A lower bound worked in full for SeO⁻, (5e, 4o)

The bond length is set to 1.75 Å. H is the Coulomb Hamiltonian of 5 electrons in the 4 natural orbitals of a ²B₁ CASSCF/cc-pVTZ solution, with 19 inner orbitals (10 a₁, 1 a₂, 4 b₁, 4 b₂) kept full.

Orbitals (C2v labels; main atomic weights):
1 (b₂): π*; O 2p 73%, Se 4p 25%
2 (a₁): σ; O 2p 65%, Se 4p 30%
3 (b₁): π*; O 2p 83%, Se 4p 16%
4 (a₁): σ*; Se 4p 55%, O 2p 23%, non-valence 11%

With E_pq = Σ_σ a†_pσ a_qσ, and leaving out the constant energy of the nuclei and inner orbitals, H = Σ h_pq E_pq + ½ Σ (pq|rs)(E_pq E_rs − δ_qr E_ps). The integrals below, rounded to whole millihartrees (mEh), define this finite model, whose lower bounds say nothing about the continuum. Those not related to them by permutation symmetry are zero.
h₁₁ = −2242, h₂₂ = −2591, h₃₃ = −2391, h₄₄ = −1799, h₂₄ = −611
(11|11) = 544, (22|22) = 637, (33|33) = 639, (44|44) = 606, (11|22) = 513, (11|33) = 534, (11|44) = 494, (22|33) = 550, (22|44) = 600, (33|44) = 524
(12|12) = 25, (13|13) = 26, (14|14) = 19, (23|23) = 28, (24|24) = 182, (34|34) = 21
(11|24) = 148, (12|14) = 16, (22|24) = 157, (23|34) = 20, (24|33) = 180, (24|44) = 131

Enclose its lowest doublet energy E by a trial state and a certificate short enough to check.

Energy bounds are rounded outwards (lower ones down, upper ones up), and floors on eigenvalues and the certificate's constant are rounded down. Gaps come from the printed energies.

The determinant Φ with occupations |2210⟩ has E₀ = 2h₁₁ + 2h₂₂ + h₃₃ + (11|11) + (22|22) + 4(11|22) + 2(11|33) + 2(22|33) − 2(12|12) − (13|13) − (23|23) = −6760. These orthogonal functions have its spin:
E₄₂²Φ/2, with coupling to Φ (24|24) = 182, lies −2h₂₂ + 2h₄₄ − (22|22) + (44|44) − 4(11|22) + 4(11|44) − 2(22|33) + 2(33|44) + 2(12|12) − 2(14|14) + (23|23) − (34|34) = 1444 above it
E₃₂E₄₃Φ, with squared norm 2 and coupling to Φ −h₂₄ − 2(11|24) + (12|14) − (22|24) + 2(23|34) − (24|33) = 34
On Φ and these, H − E₀ has the lower triangle [0; 182, 1444; 34, 0, 1303]. The coefficients 1, −0.12, −0.03 give E ≤ −6760 − 23.7537/1.0162 ≤ −6783.37. Full CI, which is numerically exact, gives E ≤ −6784.099, so the correlation energy E₀ − E is 24.099 mEh.

On 5 electrons, H is a sum over pairs of K = (h + h′)/4 + v, where h and h′ act on the pair's two electrons and v is their repulsion. A doublet has on average 4 singlet and 6 triplet pairs. Each costs at least K's lowest eigenvalue for its spin (the D condition). The normalized pair 11 has 2×(−2242)/4 + 544 = −577.0, and 12 has (−2242 − 2591)/4 + 513 ± 25. Here are K's blocks, as rounded lower triangles, each with a floor on its eigenvalues that was proved by exact elimination.
Singlet 11, 22, 24, 33, 44: [−577.0; 25.0, −658.5; 22.6, 6.0, −315.5; 26.0, 28.0, 28.3, −556.5; 19.0, 182.0, −30.8, 21.0, −293.5] ≥ −737.1
Singlet 12, 14: [−670.3; 11.3, −497.3] ≥ −671.1
Singlet 13: at least −598.3
Singlet 23, 34: [−667.5; 47.3, −502.5] ≥ −680.1
Triplet 12, 14: [−720.3; −20.8, −535.3] ≥ −722.7
Triplet 13: at least −650.3
Triplet 23, 34: [−723.5; −7.3, −544.5] ≥ −723.8
Triplet 24: −679.5
So E ≥ −4×737.1 − 6×723.8 = −7291.2, a gap of 2104% of the correlation energy.

Holes give the Q condition. The full shell has the Fock elements F₁₁ = −2242 + 544 + 2×513 − 25 + 2×534 − 26 + 2×494 − 19 = 1314, F₂₂ = −2591 + 637 + 2×513 − 25 + 2×550 − 28 + 2×600 − 182 = 1137, F₃₃ = −2391 + 639 + 2×534 − 26 + 2×550 − 28 + 2×524 − 21 = 1389, F₄₄ = −1799 + 606 + 2×494 − 19 + 2×600 − 182 + 2×524 − 21 = 1821 and F₂₄ = 297, and the energy tr(h + F) = −3362. Its 3 holes have −F for h and the same repulsion, and form 1.5 singlet and 1.5 triplet pairs.
Singlet 11, 22, 24, 33, 44: [−770.0; 25.0, −500.0; 22.6, 12.0, −697.0; 26.0, 28.0, 28.3, −750.0; 19.0, 182.0, −24.7, 21.0, −1215.0] ≥ −1260.8
Singlet 12, 14: [−687.5; 15.5, −1054.5] ≥ −1055.2
Singlet 13: −791.5
Singlet 23, 34: [−685.0; 51.5, −1060.0] ≥ −1067.0
Triplet 12, 14: [−737.5; −16.5, −1092.5] ≥ −1093.3
Triplet 13: −843.5
Triplet 23, 34: [−741.0; −11.5, −1102.0] ≥ −1102.4
Triplet 24: −1061.0
So E ≥ −3362 − 1.5×1260.8 − 1.5×1102.4 = −6906.8, a gap of 509%.

Subtracting squares first does better. Let γ_pq = ⟨E_pq⟩ and Γ_pq,rs = Σ_στ ⟨a†_pσ a†_qτ a_sτ a_rσ⟩ = Γ_qp,sr = Γ_rs,pq in a real state, so that ⟨H⟩ = Σ h_pq γ_pq + ½ Σ (pr|qs) Γ_pq,rs. ‖B‖² is ⟨B†B⟩ summed over any spin components, P†_pq = a†_p↑a†_q↓ + a†_q↑a†_p↓ (one term if p = q), and σ_pq = a†_p σ a_q with Pauli's matrices.
s₁ = ‖P†₂₄ + 0.15P†₁₁‖² = 2.0225 − 0.0225γ₁₁ − γ₂₂ − γ₄₄ + 0.01125Γ₁₁,₁₁ + Γ₂₄,₂₄ + Γ₂₄,₄₂ + 0.3Γ₁₁,₂₄
s₂ = ‖σ₂₄ − 0.13σ₄₂ − 0.05σ₃₃‖² = 0.0507γ₂₂ + 0.0075γ₃₃ + 3γ₄₄ − 2.0338Γ₂₄,₂₄ − 1.0169Γ₂₄,₄₂ − 0.0075Γ₃₃,₃₃ + 0.78Γ₂₂,₄₄ + 0.174Γ₂₃,₃₄ + 0.087Γ₂₃,₄₃
s₃ = ‖P†₂₄ + 0.49P†₃₃‖² = 2.2401 − γ₂₂ − 0.2401γ₃₃ − γ₄₄ + Γ₂₄,₂₄ + Γ₂₄,₄₂ + 0.12005Γ₃₃,₃₃ + 0.98Γ₂₄,₃₃
s₄ = ‖P†₂₂ + 0.58P†₁₁ + 0.18P†₄₄‖² = 1.3688 − 0.3364γ₁₁ − γ₂₂ − 0.0324γ₄₄ + 0.1682Γ₁₁,₁₁ + 0.5Γ₂₂,₂₂ + 0.0162Γ₄₄,₄₄ + 0.58Γ₁₁,₂₂ + 0.1044Γ₁₁,₄₄ + 0.18Γ₂₂,₄₄
s₅ = ‖P†₂₂ + 0.92P†₃₃ + 0.13P†₄₄‖² = 1.8633 − γ₂₂ − 0.8464γ₃₃ − 0.0169γ₄₄ + 0.5Γ₂₂,₂₂ + 0.4232Γ₃₃,₃₃ + 0.00845Γ₄₄,₄₄ + 0.92Γ₂₂,₃₃ + 0.13Γ₂₂,₄₄ + 0.1196Γ₃₃,₄₄
s₆ = ‖E₁₄ + 0.91E₁₂ − 0.72E₂₁‖² = 0.5184γ₁₁ + 0.8281γ₂₂ + γ₄₄ + 1.82γ₂₄ + 1.3465Γ₁₂,₂₁ + Γ₁₄,₄₁ − 1.3104Γ₁₁,₂₂ − 1.44Γ₁₁,₂₄ + 1.82Γ₁₂,₄₁
s₇ = ‖P†₃₃ + 0.31P†₁₁‖² = 1.0961 − 0.0961γ₁₁ − γ₃₃ + 0.04805Γ₁₁,₁₁ + 0.5Γ₃₃,₃₃ + 0.31Γ₁₁,₃₃
s₈ = ‖P†₂₃ + 0.1P†₃₄‖² = 2.02 − γ₂₂ − 1.01γ₃₃ − 0.01γ₄₄ − 0.2γ₂₄ + Γ₂₃,₂₃ + Γ₂₃,₃₂ + 0.01Γ₃₄,₃₄ + 0.01Γ₃₄,₄₃ + 0.2Γ₂₃,₃₄ + 0.2Γ₂₃,₄₃
s₉ = ‖P†₁₃‖² = 2 − γ₁₁ − γ₃₃ + Γ₁₃,₁₃ + Γ₁₃,₃₁
s₁₀ = ‖E₂₄ + 0.14E₃₃ + 0.13E₄₂ − 0.09E₁₁‖² = 0.0081γ₁₁ + 0.0169γ₂₂ + 0.0196γ₃₃ + γ₄₄ + 0.0081Γ₁₁,₁₁ − 0.0252Γ₁₃,₁₃ + 1.0169Γ₂₄,₄₂ + 0.0196Γ₃₃,₃₃ − 0.2034Γ₁₂,₁₄ + 0.26Γ₂₂,₄₄ + 0.3164Γ₂₃,₄₃

In ⟨H⟩ − 210.2s₁ − 167s₂ − 35.3s₃ − 80s₄ − 28s₅ − 17s₆ − 79.1s₇ − 26s₈ − 24.2s₉ − 73s₁₀, these coefficients change:
constant: −2.0225×210.2 − 2.2401×35.3 − 1.3688×80 − 1.8633×28 − 1.0961×79.1 − 2.02×26 − 2×24.2 ≥ −853.51
γ₁₁: −2242 + 0.0225×210.2 + 0.3364×80 − 0.5184×17 + 0.0961×79.1 + 24.2 − 0.0081×73 ≈ −2187.96
γ₂₂: −2591 + 210.2 − 0.0507×167 + 35.3 + 80 + 28 − 0.8281×17 + 26 − 0.0169×73 ≈ −2235.28
γ₃₃: −2391 − 0.0075×167 + 0.2401×35.3 + 0.8464×28 + 79.1 + 1.01×26 + 24.2 − 0.0196×73 ≈ −2231.95
γ₄₄: −1799 + 210.2 − 3×167 + 35.3 + 0.0324×80 + 0.0169×28 − 17 + 0.01×26 − 73 ≈ −2141.17
γ₂₄: −1222 − 1.82×17 + 0.2×26 = −1247.74
Γ₁₁,₁₁: 272 − 0.01125×210.2 − 0.1682×80 − 0.04805×79.1 − 0.0081×73 ≈ 251.79
Γ₁₂,₂₁: 25 − 1.3465×17 ≈ 2.11
Γ₁₃,₁₃: 534 − 24.2 + 0.0252×73 ≈ 511.64
Γ₁₃,₃₁: 26 − 24.2 = 1.8
Γ₁₄,₄₁: 19 − 17 = 2
Γ₂₂,₂₂: 318.5 − 0.5×80 − 0.5×28 = 264.5
Γ₂₃,₂₃: 550 − 26 = 524
Γ₂₃,₃₂: 28 − 26 = 2
Γ₂₄,₂₄: 600 − 210.2 + 2.0338×167 − 35.3 ≈ 694.14
Γ₂₄,₄₂: 182 − 210.2 + 1.0169×167 − 35.3 − 1.0169×73 ≈ 32.09
Γ₃₃,₃₃: 319.5 + 0.0075×167 − 0.12005×35.3 − 0.4232×28 − 0.5×79.1 − 0.0196×73 ≈ 263.68
Γ₃₄,₃₄: 524 − 0.01×26 = 523.74
Γ₃₄,₄₃: 21 − 0.01×26 = 20.74
Γ₄₄,₄₄: 303 − 0.0162×80 − 0.00845×28 ≈ 301.47
Γ₁₁,₂₂: 25 − 0.58×80 + 1.3104×17 ≈ 0.88
Γ₁₁,₂₄: 32 − 0.3×210.2 + 1.44×17 = −6.58
Γ₁₁,₃₃: 26 − 0.31×79.1 ≈ 1.48
Γ₁₁,₄₄: 19 − 0.1044×80 ≈ 10.65
Γ₁₂,₁₄: 296 + 0.2034×73 ≈ 310.85
Γ₁₂,₄₁: 32 − 1.82×17 = 1.06
Γ₂₂,₃₃: 28 − 0.92×28 = 2.24
Γ₂₂,₄₄: 182 − 0.78×167 − 0.18×80 − 0.13×28 − 0.26×73 = 14.72
Γ₂₃,₃₄: 40 − 0.174×167 − 0.2×26 ≈ 5.74
Γ₂₃,₄₃: 360 − 0.087×167 − 0.2×26 − 0.3164×73 ≈ 317.17
Γ₂₄,₃₃: 40 − 0.98×35.3 ≈ 5.41
Γ₃₃,₄₄: 21 − 0.1196×28 ≈ 17.65
Sharing each, unrounded, among its equal moments gives new integrals, and a new K.
Singlet 11, 22, 24, 33, 44: [−590.41; 0.88, −588.64; −4.65, 1.46, −367.88; 1.48, 2.24, 3.82, −588.61; 10.65, 14.72, −35.31, 17.65, −467.65] ≥ −591.51
Singlet 12, 14: [−590.70; −0.01, −586.28] ≥ −590.71
Singlet 13: at least −591.54
Singlet 23, 34: [−590.81; 5.49, −548.80] ≥ −591.52
Triplet 12, 14: [−594.92; −1.07, −590.28] ≥ −595.16
Triplet 13: at least −595.14
Triplet 23, 34: [−594.81; 0.25, −590.28] ≥ −594.83
Triplet 24: at least −432.06
So E ≥ −853.51 − 4×591.54 − 6×595.16 = −6790.63, a gap of 27%, and with the short trial state −6790.63 ≤ E ≤ −6783.37.

What each square buys, with the weights optimized afresh each time:
square | E ≥ with those up to it | E ≥ with all but it
s₁ | −7050 | −6860.6
s₂ | −6951.6 | −6953.3
s₃ | −6920.0 | −6796.9
s₄ | −6895.9 | −6890.8
s₅ | −6883.2 | −6844.7
s₆ | −6871.8 | −6860.7
s₇ | −6862.3 | −6833.4
s₈ | −6828.7 | −6839.0
s₉ | −6808.0 | −6812.2
s₁₀ | −6788.1 | −6808.0

A semidefinite program over all squares of aa, a†a† and a†a (DQG) certifies −6785.126 (a gap of 4.3%, in 0.04 s). Adding T1 and T2′, the sums of two squares of cubic operators whose three-electron terms cancel, gives −6784.100 (exact but for rounding).